NO¹⁴⁺ at a bond length of 0.4, 2pσ state: a lower bound for an excited state, by cutting at its nodes

An electron moves around two fixed nuclei on the z axis: A, of charge 8, at z = −0.2, and B, of charge 7, at z = 0.2. Its distances are a from A and b from B. In atomic units, without the constant Coulomb energy between A and B,
  H = −∇²/2 + V, with V = −8/a − 7/b.
Use the prolate spheroidal coordinates λ = 5(a + b)/2 and μ = 5(a − b)/2, and let p = λ² − μ², so that λ ≥ 1, −1 ≤ μ ≤ 1 and V = 5μ/p − 75λ/p. The eigenfunctions with angular momentum 0 about the axis can be taken to be a function of λ times a function of μ. E is the energy of the one with no nodes in λ and one node in μ, named here by its united-atom limit. Numerically, E ≈ −38.9980 (computed). The task is to prove E ≥ −39.02 without a basis set.

On functions of λ and μ, 0.08p(H + 39.02) acts as the sum of
  L = −(λ² − 1)∂²/∂λ² − 2λ∂/∂λ + 3.1216λ² − 6λ and
  M = −(1 − μ²)∂²/∂μ² + 2μ∂/∂μ + 0.4μ − 3.1216μ².
Let F be L's eigenvalue with no nodes, and G be M's with one node. If −39.02 is replaced by a higher energy, F + G falls, because p > 0, and it vanishes at E. So the claim is that F + G ≥ 0. Numerically F ≈ −0.10592 and G ≈ 0.10815, so the two lower bounds can afford to lose 0.00223 between them.

To bound an eigenvalue with n nodes, cut the range at any n points. Vanishing there is n conditions, so by the min–max principle the eigenvalue is at least the lowest of the pieces' own lowest eigenvalues, for functions that vanish at the cuts. Nothing is lost if the cuts are at the true nodes. By Barta's inequality, a piece's lowest eigenvalue is at least the infimum of w = Lφ/φ, or Mφ/φ, for any smooth φ that is positive inside it. Take φ to be exp(−S) times a factor that vanishes at the cuts, with separate coefficients in S on each piece. Each round works on one variable, and first tries moving its cuts, if any are free to move. If there are none, or that wins back too little of the loss, it adds a term instead. The terms to try are drawn at random from a short list, with some constants sized from the computed mean of λ. They are judged by the total over the pieces, since moving the cuts can share out a gain. Optimized values are only computed. The losses come from the printed numbers, as does the final percentage, which is rounded up.

λ needs no cut.
On λ ≥ 1, with φ = exp(−αλ),
  w = −α²(λ² − 1) + (2α − 6)λ + 3.1216λ².
The best choice is α ≈ 1.41, for which inf w ≈ −0.242.

First cut μ at the node of the united atom's spherical harmonic, μ = 0.
On −1 ≤ μ ≤ 0, with φ = −μ exp(−αμ),
  w = 2α(1 − μ²)/μ + 2 − α²(1 − μ²) + (0.4 − 2α)μ − 3.1216μ².
The best choice is α ≈ 0.000, for which inf w ≈ −1.52.
On 0 ≤ μ ≤ 1, with φ = μ exp(−αμ),
  w = 2α(1 − μ²)/μ + 2 − α²(1 − μ²) + (0.4 − 2α)μ − 3.1216μ².
The best choice is α ≈ 0.000, for which inf w ≈ −0.72.

Round 1. The bounds lose 0.14 on F and 1.6 on G, so work on G. The lowest piece is −1 ≤ μ ≤ 0. A piece's level rises as it shrinks, so adjust the cut numerically, towards equal bounds. Rounded, the new cut is at μ = −0.1, and inf w on the pieces is −1.10 and −1.11.

Round 2. The bounds lose 0.14 on F and 1.2 on G, so work on G. An attempt to move the cut gains little. The piece whose bound is furthest below its own computed level is −0.1 ≤ μ ≤ 1, where the best S is about 0.102μ, for which w is 2.0, 1.9, 1.2, 0.5 and −0.5 at μ = 0, 0.2, 0.5, 0.7 and 0.9. Try another term in S:
  term | inf w on each piece
  μ³ | −0.182, −0.068
  μ⁶ | −0.456, −0.405
  ln(1 + μ²) | −0.225, −0.061
  1/(2 − μ) | −0.053, −0.073
Keep 1/(2 − μ), which has the highest total, so that S = αμ + β/(2 − μ).

Round 3. The bounds lose 0.14 on F and 0.18 on G, so work on G. An attempt to move the cut gains little. The piece whose bound is furthest below its own computed level is −0.1 ≤ μ ≤ 1, where the best S is about 0.317μ − 0.95/(2 − μ), for which w is 1.35, 1.12, 0.50, 0.06 and −0.02 at μ = 0, 0.2, 0.5, 0.7 and 0.9. Try another term in S:
  term | inf w on each piece
  ln(1 + μ²) | −0.027, 0.154
  ln(2 − μ) | −0.026, 0.149
  1/(2 + μ) | −0.033, 0.168
  ln(2 + μ) | −0.032, 0.175
Keep ln(2 + μ), which has the highest total, so that S = αμ + β/(2 − μ) + γ ln(2 + μ).

Round 4. The bounds lose 0.14 on F and 0.14 on G, so work on G. The lowest piece is −1 ≤ μ ≤ −0.1. A piece's level rises as it shrinks, so adjust the cut numerically, towards equal bounds. Rounded, the new cut is at μ = −0.147, and inf w on the pieces is 0.0987 and 0.0988.

Round 5. The bounds lose 0.14 on F and 0.0095 on G, so work on F. The best S is about 1.41λ, for which w is −0.14, −0.24, 0.31, 6.83 and 40.53 at λ = 1.1, 1.4, 2.1, 3.9 and 7.4. Try another term in S:
  term | inf w
  1/λ | −0.14524
  1/(2 + λ) | −0.10661
  ln(2 + λ) | −0.14867
  λ² | not tried, as it would send w to −∞ for large λ
  λ³ | not tried, as it would send w to −∞ for large λ
Keep 1/(2 + λ), so that S = αλ + β/(2 + λ).

Round 6. The bounds lose 0.00069 on F and 0.0095 on G, so work on G. An attempt to move the cut gains little. The piece whose bound is furthest below its own computed level is −0.147 ≤ μ ≤ 1, where the best S is about −1.66788μ − 0.092/(2 − μ) + 3.64 ln(2 + μ), for which w is 4.2149, 0.1397, 0.1000, 0.1078 and 0.0992 at μ = −0.1, 0.2, 0.4, 0.7 and 0.9. Try another term in S:
  term | inf w on each piece
  μ² | 0.1038, 0.1088
  ln(2 − μ) | 0.1041, 0.1068
  μ³ | 0.1031, 0.1075
  ln(1 + μ²) | 0.1031, 0.1064
  μ⁶ | 0.1035, 0.1085
Keep μ², which has the highest total, so that S = αμ + β/(2 − μ) + γ ln(2 + μ) + δμ².

Round 7. The bounds lose 0.00069 on F and 0.0044 on G, so work on G. The lowest piece is −1 ≤ μ ≤ −0.147. A piece's level rises as it shrinks, so adjust the cut numerically, towards equal bounds. Rounded, the new cut is at μ = −0.1481, and inf w on the pieces is 0.10702 and 0.10715.

The bounds are now about −0.10661 and 0.10702, whose sum is safely positive. So it is enough to prove F ≥ −0.1068 and G ≥ 0.1068. On each piece, try subsets of the terms, and keep the fewest that leave room for rounding. Round their coefficients one at a time, optimizing the rest again. With these rounded coefficients, each piece's inequality is one for a polynomial on an interval, and is proved by Bernstein subdivision:
  λ ≥ 1: φ = exp(−S) with S = 1.691λ + 2.74/(2 + λ) gives w ≥ −0.1068
  −1 ≤ μ ≤ −0.1481: φ = (−0.1481 − μ) exp(−S) with S = 0.31387μ − 0.841/(2 − μ) − 0.12 ln(2 + μ) − 0.27μ² gives w ≥ 0.1068
  −0.1481 ≤ μ ≤ 1: φ = (0.1481 + μ) exp(−S) with S = −0.2803μ + 0.057/(2 − μ) + 0.66 ln(2 + μ) − 0.27μ² gives w ≥ 0.1068
Hence F + G ≥ 0, and E ≥ −39.02, which is within 0.057% of the computed E.